Weighted cluster bounds for the Kondo–Heisenberg model on the zigzag ladder at n = 7/5

Spin-½ electrons move on an infinite one-dimensional lattice. Each site i also has a localized spin ½, labelled i′. The bonds are of two types:
  α (first neighbours): j–(j+1), with t = 1, J′ = 0.2
  β (second neighbours): j–(j+2), with t = 0.3, J′ = 0.02
Each site has four bonds.

  H = Σ_bonds [−t T_ij + J′ S_i′·S_j′] + Σ_sites J_K S_i·S_i′,

with T_ij = Σ_σ (c†_iσ c_jσ + h.c.), n_i = n_i↑ + n_i↓ and S_i the spin at i. Here J_K = −8. There are n = 7/5 electrons per site, and e is the ground-state energy per site. How well do clusters of 2 to 5 sites bound e from below?

Bounds are rounded outwards (lower ones down, upper ones up), and levels are rounded down unless marked “about”. Unless stated otherwise, gaps and percentages come from the printed numbers.

Single bonds. Sharing each site's terms equally among its bonds writes H − μ Σ n_i, with μ = 3.1, as a sum of two-site operators h.
  α, 1 per cell: h = −T_12 + 0.2 S_1′·S_2′ − 2(S_1·S_1′ + S_2·S_2′) − 0.775(n_1 + n_2). With N = 0 to 4 electrons the lowest levels are −0.15, −2.225, −4.0562, −3.775 and −3.25.
  β, 1 per cell: h = −0.3 T_12 + 0.02 S_1′·S_2′ − 2(S_1·S_1′ + S_2·S_2′) − 0.775(n_1 + n_2). The levels are −0.015, −1.57, −2.7857, −3.12 and −3.115.
A cell has ⟨Σ n_i⟩ = 1.4, so e ≥ −4.0562 − 3.12 + 3.1 × 1.4 = −2.8362.

Upper bounds come from trial states. Uncorrelated sites, filled at random so as to minimize just the on-site terms, have energy −1.2. A Fermi sea among frozen local spins (a net spin of 0.80 per site) gives e ≤ −1.8065. Matrix-product states of bond dimension 16, 40 and 100 give e ≤ −1.8158, −1.8182 and −1.8189. A gap is the distance from a lower bound to −1.8189, relative to the energy −1.2 + 1.8189 = 0.6189 gained over the uncorrelated sites.

Anderson's clusters. Averaging a ground state over the lattice's symmetries keeps its energy and gives equivalent terms equal means. So if a cluster operator h has the same total coefficient, for each type of term, as one cell of H − μ Σ n_i, then e − 1.4μ = ⟨h⟩, which is at least the lowest level λ of h over all sectors of particle number and Sᶻ. Each bound has its own best μ, and a cluster's means refer to a mixture of the lowest states of h with the right density. The table gives the lower bound on e when each total is shared equally, and when the shares are optimized.
row | sites | shape | bonds | largest sector | equal weights | optimized | gap | seconds
(a) | 0 1 2 | triangle | 2α 1β | 56 | −1.9656 | −1.9654 | 24% | <0.1
(b) | 0 1 2 3 | two triangles | 3α 2β | 346 | −1.9259 | −1.8888 | 11% | 0.2
(c) | 0 1 2 3 4 | three triangles | 4α 3β | 2252 | −1.9114 | −1.8676 | 7.9% | 2
Optimized, (b) with 4 sites beats every equal-weight row.

Number the sites as listed, from 1. Row (a) has bonds α 12 23, β 13. Its optimized weights, at μ = 2.78, round to
  h = −(T_12 + T_23)/2 − 0.3 T_13 − 6.46(S_1·S_1′ + S_3·S_3′)/2 − 1.54 S_2·S_2′ + 0.2(S_1′·S_2′ + S_2′·S_3′)/2 + 0.02 S_1′·S_3′ − 2.14(n_1 + n_3)/2 − 0.64 n_2.
With 0, 1, 2, … electrons the lowest levels are about −0.10, −2.50, −4.49, −5.67, −5.858, −5.857, −5.66. The proved minimum gives e ≥ −5.8576 + 2.78 × 1.4 = −1.9656. A separate certificate, not shown, has less rounded coefficients, and its own minimum over all particle numbers gives −1.9654.

Row (b) has bonds α 12 23 34, β 13 24. Its optimized weights, at μ = 2.19, round to
  h = −0.52(T_12 + T_34)/2 − 0.48 T_23 − 0.3(T_13 + T_24)/2 − 2.86(S_1·S_1′ + S_4·S_4′)/2 − 5.14(S_2·S_2′ + S_3·S_3′)/2 + 0.07(S_1′·S_2′ + S_3′·S_4′)/2 + 0.13 S_2′·S_3′ + 0.02(S_1′·S_3′ + S_2′·S_4′)/2 − 0.73(n_1 + n_4)/2 − 1.46(n_2 + n_3)/2.
The levels are about −0.10, −1.95, −3.51, −4.24, −4.87, −4.955, −4.955, −4.79, −4.48. The proved minimum gives e ≥ −4.9555 + 2.19 × 1.4 = −1.8895. A separate certificate with less rounded coefficients gives −1.8888.

Row (c) has bonds α 12 23 34 45, β 13 24 35. In its certificate, at μ = 2.19, h is the sum over rows of the coefficient times the average of the operators.
operators | equal share | mean at equal shares (uncertified) | optimized coefficient, rounded
T_ij on α bonds, total −1:
  T_12, T_45 | 1/2 | 0.87 | −0.26
  T_23, T_34 | 1/2 | 0.59 | −0.74
T_ij on β bonds, total −0.3:
  T_13, T_35 | 2/3 | 0.15 | −0.18
  T_24 | 1/3 | 0.10 | −0.12
S_i·S_i′, total −8:
  S_1·S_1′, S_5·S_5′ | 2/5 | 0.13 | −1.08
  S_2·S_2′, S_4·S_4′ | 2/5 | 0.14 | −4.33
  S_3·S_3′ | 1/5 | 0.18 | −2.59
S_i′·S_j′ on α bonds, total 0.2:
  S_1′·S_2′, S_4′·S_5′ | 1/2 | 0.24 | 0.07
  S_2′·S_3′, S_3′·S_4′ | 1/2 | −0.03 | 0.13
S_i′·S_j′ on β bonds, total 0.02:
  S_1′·S_3′, S_3′·S_5′ | 2/3 | −0.01 | 0.01
  S_2′·S_4′ | 1/3 | −0.38 | 0.01
n_i, total −2.19:
  n_1, n_5 | 2/5 | 1.46 | −0.33
  n_2, n_4 | 2/5 | 1.41 | −1.17
  n_3 | 1/5 | 1.27 | −0.69
The levels are about −0.09, −1.84, −3.25, −4.18, −4.55, −4.83, −4.911, −4.936, −4.936, −4.82, −4.47. The proved minimum gives e ≥ −4.9358 + 2.19 × 1.4 = −1.8698. A separate certificate with less rounded coefficients gives −1.8676. Equal weights let ⟨S_1′·S_3′⟩ exceed ⟨S_2′·S_4′⟩ by 0.37, and the optimum brings both to about 0.04.

Reweighting (c) gains 0.0438, or 47% of its gap at equal weights. By the unrounded bounds of separate runs, reweighting only T_ij gives 58% of that gain, only S_i·S_i′ with S_i′·S_j′ gives 33% and only n_i gives 27%. Reweighting all but T_ij gives 38%, all but S_i·S_i′ with S_i′·S_j′ gives 82% and all but n_i gives 77%.

The gap 0.0487 of (c) splits among the terms of H by the difference of their uncertified means:
term | coefficient per site | mean in the bound | in the best trial state | part of the gap
T_ij on α bonds | −1 | 0.6768 | 0.6773 | −0.001
T_ij on β bonds | −0.3 | 0.1688 | −0.0048 | 0.052
S_i·S_i′ | −8 | 0.1473 | 0.1439 | 0.027
S_i′·S_j′ on α bonds | 0.2 | 0.1849 | 0.0526 | −0.026
S_i′·S_j′ on β bonds | 0.02 | 0.0416 | −0.1230 | −0.003

Result: −1.8676 ≤ e ≤ −1.8189, a gap of 7.9%. The lower bound comes from the separate certificate for row (c). The best mean-field energy found, −1.8065, is too high by 0.0124 to 0.0611.